Closing an energy window from both sides: 6 electrons in 6 orbitals of the molecule B=C=O with its B–C bond stretched to 1.80 Å

The molecule CHBO (SMILES B=C=O), with its B–C bond stretched from 1.39 to 1.80 Å. It lies along z. Bond lengths in Å: C–O 1.19; B–H 1.14. We keep 6 electrons in 6 localized RHF/cc-pVDZ orbitals, and freeze the other 14. Filled in the mean field: 1 = σ(B–H), 2 = πx(C–O), 3 = πx(B–C). Empty: 4 = py(B), 5 = πx*(B–C–O), 6 = σ*(B–H).

H = Σ h_pq E_pq + ½ Σ (pq|rs)(E_pq E_rs − δ_qr E_ps), where E_pq = a_p†a_q + b_p†b_q, and a and b annihilate up and down electrons. Our bounds are for this finite model, defined by these rounded integrals, with h_pq = h_qp, (pq|rs) = (qp|rs) = (rs|pq) and all others zero. All energies are in millihartree.
h11 = −2220, h22 = −2073, h33 = −1774, h44 = −1777, h55 = −1684, h66 = −1367, h16 = −81, h23 = −80, h25 = −3, h35 = 1
(11|11) = 628, (11|22) = 152, (11|33) = 326, (11|44) = 428, (11|55) = 269, (11|66) = 606, (22|22) = 689, (22|33) = 246, (22|44) = 184, (22|55) = 408, (22|66) = 153, (33|33) = 370, (33|44) = 358, (33|55) = 357, (33|66) = 324, (44|44) = 487, (44|55) = 303, (44|66) = 422, (55|55) = 448, (55|66) = 269, (66|66) = 635
(12|12) = 1, (13|13) = 26, (14|14) = 49, (15|15) = 18, (16|16) = 136, (23|23) = 14, (24|24) = 1, (25|25) = 89, (26|26) = 1, (34|34) = 15, (35|35) = 102, (36|36) = 16, (45|45) = 8, (46|46) = 34, (56|56) = 13
(11|16) = −35, (11|23) = −23, (11|25) = −38, (11|35) = 96, (22|16) = 16, (22|23) = 12, (22|25) = 136, (22|35) = −100, (33|16) = 51, (33|23) = 5, (33|25) = −47, (33|35) = 11, (44|16) = 74, (44|23) = −16, (44|25) = −41, (44|35) = 75, (55|16) = 41, (55|23) = 28, (55|25) = −20, (55|35) = −74, (66|16) = −67, (66|23) = −21, (66|25) = −38, (66|35) = 92
(12|13) = −6, (12|15) = −5, (12|26) = 1, (12|36) = −4, (12|56) = −3, (13|15) = 21, (13|26) = −4, (13|36) = 18, (13|56) = 16, (14|46) = 37, (15|26) = −3, (15|36) = 15, (15|56) = 14, (16|23) = −4, (16|25) = −7, (16|35) = 19, (23|25) = −17, (23|35) = −32, (24|34) = −3, (24|45) = −2, (25|35) = 2, (26|36) = −3, (26|56) = −3, (34|45) = 11, (36|56) = 14

We want a narrow window on the energy E of the lowest singlet. Is the lower bound or the trial state more at fault? The variational 2-RDM (two-electron reduced density matrix) lower bound, or bootstrap, is a semidefinite program. Its unknowns are the one- and two-body moments (expectation values), and it minimizes ⟨H⟩ under conditions that the true state meets. The moments that it finds, the minimizer, need not be those of any state. They can be taken real, and averaged over spin rotations and the changes of orbitals' signs that leave H unchanged. We start with the sum rules ⟨N⟩ = 6, ⟨E_pq N⟩ = 6⟨E_pq⟩ and ⟨S²⟩ = 0, and with ⟨O†O⟩ ≥ 0 for every O that removes two electrons (the P condition), adds two (Q) or moves one (G). At each step we try further conditions, going on to larger ones, up to a limit, if none gains much. We shortlist them by their results, and from that list keep the cheapest that gains at least nine tenths as much as the best. We then try some larger trial states, and take the smallest that would gain more than that condition did. As if full CI were out of reach, we allow at most 148 coefficients.

For orbital 1, say, α1 = a1†a1, β1 = b1†b1, α1′ = 1 − α1, n1 = E11, m1 = 2 − n1, S1 is its spin, and z1, s1 and d1 project on zero, single and double occupation. A configuration lists the number of electrons in each orbital. The upper bound comes from a cheap configuration-interaction (CI) trial state, here CI in the configurations 222000, 220020, 022002 and 202020, at −7667.360. Its main configurations, with their weights rounded down, are 222000 96.0%, 220020 2.9%, 022002 0.57%, 202020 0.44%. We start from the minimizer's likeliest configuration, and add others, now and later, in order of their gains in perturbation theory. Numbers are computed in floating point unless they are called proved. Proved bounds are rounded outwards. Unproved energies and gains can be off by 1 in their last digit, as we round them so that they add up. Working uses the printed numbers, an expectation value given without working uses the unrounded moments, and a 0 may be a small number rounded.

Step 1. P, Q and G give −7678.076, which leaves a gap of 10.716. We show a few of the moments, rounded, in units of 10⁻⁴. We mostly pick ones that differ a lot from the trial state's, or that a test below depends on.
moment | meaning | trial state | minimizer
m3 | holes in πx(B–C) | 586 | 1025
n4 | electrons in py(B) | 0 | 302
z1 | σ(B–H) empty | 57 | 98
m1n4 | holes in σ(B–H) times electrons in py(B) | 0 | 153
m1n6 | holes in σ(B–H) times electrons in σ*(B–H) | 229 | 333
E41² | a pair from σ(B–H) to py(B) | 0 | −1045
E31E65 | electrons from σ(B–H) to πx(B–C) and from πx*(B–C–O) to σ*(B–H) | 0 | −323
Against the trial state, the minimizer changes the terms of H that move no electrons by +17.89. Among the others, it saves most on moving a pair from σ(B–H) to py(B) (−5.12), then an electron from πx(B–C) to πx*(B–C–O) (−4.54), then a pair from πx(B–C) to πx*(B–C–O) (−3.91).
With K = n4 + n5 + n6 electrons excited, ⟨K(K − 1)⟩/⟨K⟩ would be 1 for double excitations alone. It is 1.00 in the trial state and 1.22 in the minimizer, whose excitations come in larger bunches.

Erdahl's T1 condition is ⟨O†O + OO†⟩ ≥ 0 for any sum O of products of three annihilators. The three-body terms cancel. T2 is like T1, but for products of a creator followed by two annihilators. The negative eigenvalues of the whole T1 matrix, over spin orbitals, add up to −767 in those units, with most weight on products of the orbitals 235 (25%), 146 (23%), 335 (8%) and 355 (4%). Those of T2 add up to −2592, led by 5†35 (6%), 5†16 (5%), 3†16 (5%) and 1†16 (4%).

To find the numbered tests, we scan thousands of simple inequalities at the minimizer, and pick a few that it breaks, favouring short ones with a large estimated gain.

(1) An odd number of electrons in σ(B–H), py(B) and σ*(B–H) leaves a net spin. With Y = m1 − n4 − n6 + 1 and T = S1 − S4 + S6, Y + 2Tz is odd, so its square is at least 1, and averaging over rotations gives 3Y² + 4T² ≥ 3.
⟨Y²⟩ = ⟨1 + 3 m1 − n4 − n6 + 2 z1 + 2 d4 + 2 d6 − 2 m1n4 − 2 m1n6 + 2 n4n6⟩ = 10000 + 3(199) − 302 − 171 + 2(98) + 2(111) + 2(74) − 2(153) − 2(333) + 2(2) = 9722
⟨T²⟩ = ⟨¾ s1 + ¾ s4 + ¾ s6 − 2 S1·S4 + 2 S1·S6 − 2 S4·S6⟩ = ¾(3) + ¾(81) + ¾(23) − 2(6) + 2(0) − 2(−1) ≈ 70
⟨3Y² + 4T² − 3⟩ = 3(9722) + 4(70) − 30000 = −554, which is impossible. The trial state gives 0.

(2) This tests the amplitude for moving two electrons from σ(B–H) and πx*(B–C–O) to πx(B–C) and σ*(B–H) with the T2 operators u = b1†a1a6 and v = b3†a1a5, writing (u,v) for ⟨u†v + vu†⟩.
(u,u) = ⟨α1β1′α6 + α1′β1α6′⟩ = ⟨½ m1 − z1 + ⅔ S1·S6⟩ = ½(199) − 98 + ⅔(0) = 1.5
(v,v) = ⟨α1β3′α5 + α1′β3α5′⟩ = ⟨½ m1 − ¼ m1m3 − ¼ m1n5 + ¼ m3n5 + ⅓ S1·S3 + ⅓ S1·S5 + ⅓ S3·S5⟩ = ½(199) − ¼(119) − ¼(87) + ¼(1640) + ⅓(−6) + ⅓(0) + ⅓(−21) = 449
(u,v) = ⟨−a6†b3†b1a5⟩ = ⟨−⅓ E31E65 − ⅙ E61E35⟩ = −⅓(−323) − ⅙(105) ≈ 90
For O = 7u − v, (O,O) = 49(1.5) + 449 − 14(90) = −737.5, which is impossible. The trial state gives 350. Mixing in 737.5/1087.5 ≈ 68% of the trial state would repair it, so alone it can close at most that much of the gap.

Three sets in braces give the orbitals for each of O's three factors. Doublet or quartet limits O to that spin. We can ask that a few orbitals have a positive reduced density matrix, with only the electron numbers and spins that the other orbitals can complete. Its higher moments are new unknowns, shared with any other condition on those orbitals.
A condition's cost is its number of Lagrange multipliers: one for an equation or inequality, and r(r + 1)/2 for each spin block with r rows, which makes 2034 for P, Q and G. Its least eigenvalue is that of its matrix at the current minimizer, in the moments' units, with a row for each distinct product of operators. Its gain is the rise in the bound when we add it and solve again. A density matrix has a row for each allowed state. Higher moments are chosen to make the least eigenvalue as large as possible, even where kept conditions share them.
To search for good orbitals for a type of condition, we estimate the gains of many choices, solve with up to three of the most promising, and list the best. Other candidates may just take the orbitals of a numbered test. In all we solve with 10 conditions, and list 6.
condition | cost | least eigenvalue | gain
(1) alone | 1 | – | 0.357
(2) alone | 1 | – | 0.675
T2 on {3,5}†{1,6}{1,6} | 39 | −38 | 0.696
T2 on {1,3}†{1}{5,6} | 46 | −16 | 0.684
density matrix of {1,4,6} | 105 | −2.0 | 1.381
quartet T1 | 210 | −23 | 0.391
We keep the density matrix of {1,4,6}, and the gap falls to 9.335.

We can also lower the upper bound. The trial state has 4 coefficients, one for each spin-adapted configuration, and we try some with more.
trial state | coefficients | fall in energy
the same CI with 022200 and 121011 added | 7 | 3.284
CI with no singly occupied orbital (DOCI) | 20 | 3.283
multireference CISD (up to two electrons moved from 222000 or 220020) | 85 | 6.605
multireference CISD (up to two electrons moved from 222000, 220020 or 022002) | 112 | 6.793
We move to the same CI with 022200 and 121011 added, at −7670.644, and the gap falls to 6.051.

Step 2.
moment | meaning | trial state | minimizer
d6 | σ*(B–H) doubly occupied | 56 | 73
m3 | holes in πx(B–C) | 600 | 958
n4 | electrons in py(B) | 37 | 228
S5·S6 | spin correlation of πx*(B–C–O) and σ*(B–H) | −10 | −8
E53 | an electron from πx(B–C) to πx*(B–C–O) | 0 | −697
⟨K(K − 1)⟩/⟨K⟩ is 1.28, against 1.00 in the trial state.

The negative eigenvalues of T1 add up to −510, led by 126 (13%), 235 (11%), 136 (9%) and 345 (8%). Those of T2 add up to −2160, led by 5†35 (5%), 3†35 (4%), 5†34 (4%) and 6†16 (4%).

(3) The spin of πx*(B–C–O) can couple to σ*(B–H) only while that holds one electron, and S5·S6 is −¾ in a singlet and ¼ in a triplet. So S5·S6 ≥ −¾ s6.
⟨¾ s6 + S5·S6⟩ = ¾(6) + (−8) = −3.5, which is impossible. The trial state gives 0.4.

(4) This tests the amplitude for moving two electrons from σ(B–H) and πx*(B–C–O) to πx(B–C) and σ*(B–H) with the T2 operators u = b6†a1a6 and v = b5†a3a6.
(u,u) = ⟨α1α6β6′ + α1′α6′β6⟩ = ⟨½ n6 − d6 + ⅔ S1·S6⟩ = ½(152) − 73 + ⅔(1) ≈ 3.7
(v,v) = ⟨α3β5′α6 + α3′β5α6′⟩ = ⟨½ n6 + ¼ m3n5 − ¼ m3n6 − ¼ n5n6 + ⅓ S3·S5 + ⅓ S3·S6 + ⅓ S5·S6⟩ = ½(152) + ¼(1585) − ¼(86) − ¼(110) + ⅓(−27) + ⅓(0) + ⅓(−8) ≈ 412
(u,v) = ⟨−a3†b6†b5a1⟩ = ⟨−⅓ E31E65 − ⅙ E61E35⟩ = −⅓(−293) − ⅙(113) ≈ 79
For O = 6u − v, (O,O) = 36(3.7) + 412 − 12(79) ≈ −403, which is impossible. The trial state gives 47.

Braces limit O to some orbitals.
We solve with 11 conditions, and list 7.
condition | cost | least eigenvalue | gain
(4) alone | 1 | – | 0.410
density matrix of {5,6} | 15 | −0.60 | 0.038
T2 on {3,5}†{1,6}{1,6} | 39 | −17 | 0.134
T2 on {5,6}†{6}{1,3} | 46 | −11 | 0.427
quartet T1 on {1,2,3,5,6} | 55 | −14 | 0.125
T1 on {1,2,3,5} | 220 | −32 | 0.830
quartet T2 on {1,3,5,6} | 300 | −34 | 1.184
We keep quartet T2 on {1,3,5,6}, and the gap falls to 4.867.

trial state | coefficients | fall in energy
the same CI with 221010, 220200, 020022 and 211020 added | 11 | 2.681
the same CI with 221010, 220200, 020022, 211020, 112011, 020220, 022020 and 220002 added | 16 | 3.089
CISD (up to two electrons moved from 222000) | 55 | 2.649
CI with at most two singly occupied orbitals | 110 | 2.015
We move to the same CI with 221010, 220200, 020022 and 211020 added, at −7673.325, and the gap falls to 2.186.

Step 3.
moment | meaning | trial state | minimizer
d5 | πx*(B–C–O) doubly occupied | 415 | 425
n4 | electrons in py(B) | 63 | 237
m3n4 | holes in πx(B–C) times electrons in py(B) | 57 | 343
S4·S5 | spin correlation of py(B) and πx*(B–C–O) | 0 | −25
E53 | an electron from πx(B–C) to πx*(B–C–O) | −696 | −698
Against the trial state, the minimizer changes the terms of H that move no electrons by +5.73. Among the others, it saves most on moving an electron from πx(B–C) to πx*(B–C–O) (−1.81), then a pair from πx(C–O) to πx*(B–C–O) (−1.71), then an electron from πx(C–O) to πx(B–C) (−1.17).
⟨K(K − 1)⟩/⟨K⟩ is 1.19, against 0.98 in the trial state.

The negative eigenvalues of T1 add up to −348, led by 235 (18%), 126 (12%), 345 (10%) and 255 (8%). Those of T2 add up to −1243, led by 5†35 (5%), 5†34 (5%), 3†35 (4%) and 3†16 (4%).

(5) This tests the amplitude for moving an electron from πx(B–C) to πx*(B–C–O) with the T2 operators u = b5†a4a5, v = b6†a4a6 and w = b5†a3a4.
(u,u) = ⟨α4α5β5′ + α4′α5′β5⟩ = ⟨½ n5 − d5 + ⅔ S4·S5⟩ = ½(921) − 425 + ⅔(−25) ≈ 18.8
(v,v) = ⟨α4α6β6′ + α4′α6′β6⟩ = ⟨½ n6 − d6 + ⅔ S4·S6⟩ = ½(141) − 62 + ⅔(−4) ≈ 5.8
(w,w) = ⟨α3α4β5′ + α3′α4′β5⟩ = ⟨½ n4 − ¼ m3n4 + ¼ m3n5 − ¼ n4n5 + ⅓ S3·S4 + ⅓ S3·S5 + ⅓ S4·S5⟩ = ½(237) − ¼(343) + ¼(1581) − ¼(131) + ⅓(−24) + ⅓(−19) + ⅓(−25) ≈ 373
(u,v) = ⟨−a5†b6†b5a6⟩ = ⟨⅔ S5·S6⟩ = ⅔(−10) ≈ −6.7
(u,w) = ⟨−a5†a3α4 + a5†a3β5⟩ = ⟨½ E53n5 − ⅙ E53n4 + ⅙ E43E54⟩ = ½(182) − ⅙(−60) + ⅙(−26) ≈ 97
(v,w) = ⟨a6†b5†b6a3⟩ = ⟨⅙ E53n6 + ⅓ E63E56⟩ = ⅙(−6) + ⅓(4) ≈ 0.3
For O = 5u + 3v − w, (O,O) = 25(18.8) + 9(5.8) + 373 + 30(−6.7) − 10(97) − 6(0.3) ≈ −278, which is impossible. The trial state gives 77. So alone it can close at most 278/355 ≈ 78% of the gap.

We solve with 8 conditions, and list 6.
condition | cost | least eigenvalue | gain
(5) alone | 1 | – | 0.133
(5) with any coefficients | 6 | −8.8 | 0.157
quartet T1 | 210 | −11 | 0.054
T2 on {2,3,5}†{4}{2,3,5} | 216 | −26 | 0.179
T1 on {1,2,3,5} | 220 | −35 | 0.783
quartet T2 on {1,2,3,5}†{1,3,4,5}{2,3,4,5} | 820 | −27 | 0.290
We keep T1 on {1,2,3,5}, and the gap falls to 1.403.

trial state | coefficients | fall in energy
the same CI with 211200 and 112011 added | 14 | 0.298
the same CI with 211200, 112011, 020220 and 022020 added | 16 | 0.524
the same CI with 211200, 112011, 020220, 022020, 002022, 220002, 021012 and 020202 added | 20 | 0.733
CI with a fixed number of electrons in each group of orbitals (2 in {1,6}, 2 in {2,4}, 2 in {3,5}) | 37 | −8.301
The condition gained more, so the trial state stays.

Step 4.
moment | meaning | trial state | minimizer
d4 | py(B) doubly occupied | 31 | 57
n4 | electrons in py(B) | 63 | 128
m3n4 | holes in πx(B–C) times electrons in py(B) | 57 | 164
S3·S4 | spin correlation of πx(B–C) and py(B) | 0 | −12
E51² | a pair from σ(B–H) to πx*(B–C–O) | 0 | −389

The negative eigenvalues of T1 add up to −180, led by 345 (11%), 126 (10%), 235 (9%) and 256 (9%). Those of T2 add up to −657, led by 1†25 (6%), 3†24 (5%), 2†13 (3%) and 1†13 (3%).

(6) W = 2 S3·S4 + S4·S5 vanishes unless py(B) has an unpaired electron. If only orbital 3 has one too, W ≥ −3/2, and if only 5 has, W ≥ −¾. If both have, W is ¾ in the quartet and −¾ ± ½√3 in the doublets. So, rounding down, W ≥ −(13/8) s4.
⟨(13/8) s4 + 2 S3·S4 + S4·S5⟩ = (13/8)(15) + 2(−12) + (−6) ≈ −5.6, which is impossible. The trial state gives 0.

T2′ extends T2 by letting each of its two squares add its own single annihilators, on any of the same orbitals, to O. Three-positivity is ⟨O†O⟩ ≥ 0 for every O with terms of degree one and three, with the three-body moments as new unknowns.
We solve with 17 conditions, and list 9. From a long list like this one we also drop some at random, but never the best of all.
condition | cost | least eigenvalue | gain
density matrix of {3,4,5} | 105 | −0.23 | 0.016
(6) for every choice of orbitals | 120 | – | 0.005
T1 on {1,4,5,6} | 220 | −2.3 | 0.059
quartet T2 on {1,2,3,5}†{1,3,4,5}{2,3,4,5} | 820 | −6.8 | 0.025
density matrix of {1,4,5,6} | 860 | −0.20 | 0.221
three-positivity on {3,4,5} | 1094 | −1.8 | 0.016
T2 on {1,2,3,6}†{1,6}{1,2,3,5,6} | 2486 | −6.4 | 0.102
all of T1 | 2695 | −12 | 0.244
T2′ on {1,2,3,5,6}†{1,5,6}{1,2,3,5,6} | 7705 | −14 | 0.305
The last addition has cut the gain of quartet T2 on {1,2,3,5}†{1,3,4,5}{2,3,4,5} from 0.290 to 0.025. We keep T2′ on {1,2,3,5,6}†{1,5,6}{1,2,3,5,6}, and the gap falls to 1.098.

trial state | coefficients | fall in energy
the same CI with 211200, 112011, 020220 and 022020 added | 16 | 0.524
the same CI with 211200, 112011, 020220, 022020, 002022, 220002, 021012 and 020202 added | 20 | 0.733
multireference CISD (up to two electrons moved from 222000 or 220020) | 85 | 0.640
multireference CISD (up to two electrons moved from 222000, 220020 or 022002) | 112 | 0.828
We move to the same CI with 211200, 112011, 020220 and 022020 added, at −7673.849, and the gap falls to 0.574.

Step 5.
moment | meaning | trial state | minimizer
d4 | py(B) doubly occupied | 44 | 56
n4 | electrons in py(B) | 88 | 114
m3n4 | holes in πx(B–C) times electrons in py(B) | 102 | 143
E52² | a pair from πx(C–O) to πx*(B–C–O) | −1289 | −1344
E61² | a pair from σ(B–H) to σ*(B–H) | −1513 | −1540
Against the trial state, the minimizer changes the terms of H that move no electrons by +1.43. Among the others, it saves most on moving a pair from πx(C–O) to πx*(B–C–O) (−0.49), then a pair from σ(B–H) to σ*(B–H) (−0.37), then a pair from πx(B–C) to py(B) (−0.26).

The negative eigenvalues of T1 add up to −22, led by 355 (32%), 335 (18%), 116 (9%) and 235 (9%). Those of T2 add up to −43, led by 3†24 (16%), 5†35 (6%), 5†55 (5%) and 1†11 (4%).

We solve with 10 conditions, and list 8.
condition | cost | least eigenvalue | gain
quartet T1 | 210 | 0.30 | 0.000
density matrix of {1,4,5,6} | 860 | −0.07 | 0.092
quartet T2 on {2,3,4,5,6} | 1275 | −1.3 | 0.002
all of T1 | 2695 | −4.8 | 0.069
quartet T2 | 4095 | −1.3 | 0.003
T2 on {1,2,3,5,6} | 9150 | −0.62 | 0.012
T2′ on {1,3,4,5,6} | 10455 | −0.84 | 0.050
T2′ on {1,2,3,5,6}†{1,3,4,5,6}{1,3,4,5,6} | 10728 | −1.8 | 0.057
We keep the density matrix of {1,4,5,6}, and the gap falls to 0.482.

trial state | coefficients | fall in energy
the same CI with 002022 and 220002 added | 18 | 0.129
the same CI with 002022, 220002, 021012 and 020202 added | 20 | 0.209
multireference CISD (up to two electrons moved from 222000 or 220020) | 85 | 0.116
multireference CISD (up to two electrons moved from 222000, 220020 or 022002) | 112 | 0.304
We move to the same CI with 002022 and 220002 added, at −7673.978, and the gap falls to 0.353.

We stop here, as the conditions' gains have become small next to their total so far.

These five additions cost 9190. Leaving out each addition in turn would lose 0.000, 0.000, 0.437, 0.176 and 0.092. So quartet T2 on {1,3,5,6}, for one, could now be dropped. For comparison, with the last trial state, P, Q and G would leave 1.121 with all of T1 at a cost of 2695, or 0.284 with all of T2′ at a cost of 30201.

For the conditions that we kept, the Lagrange multipliers write H as a constant plus terms with nonnegative expectation values (a sum-of-squares certificate, too long to print). Rounding them and the trial state, checking in exact arithmetic and rounding the result outwards proves −7674.331 ≤ E ≤ −7673.978.
Evaluating the certificate in the trial state shows where the remaining gap is, rounded so as to add up: 0.061 in P, 0.067 in Q, 0.073 in G, 0.029 in T1 on {1,2,3,5}, 0.098 in T2′ on {1,2,3,5,6}†{1,5,6}{1,2,3,5,6} and 0.025 in the density matrix of {1,4,5,6}. The other conditions have under 0.001 each. Full CI, which is affordable here, gives −7674.238, so 0.260 of the gap is the trial state's own error.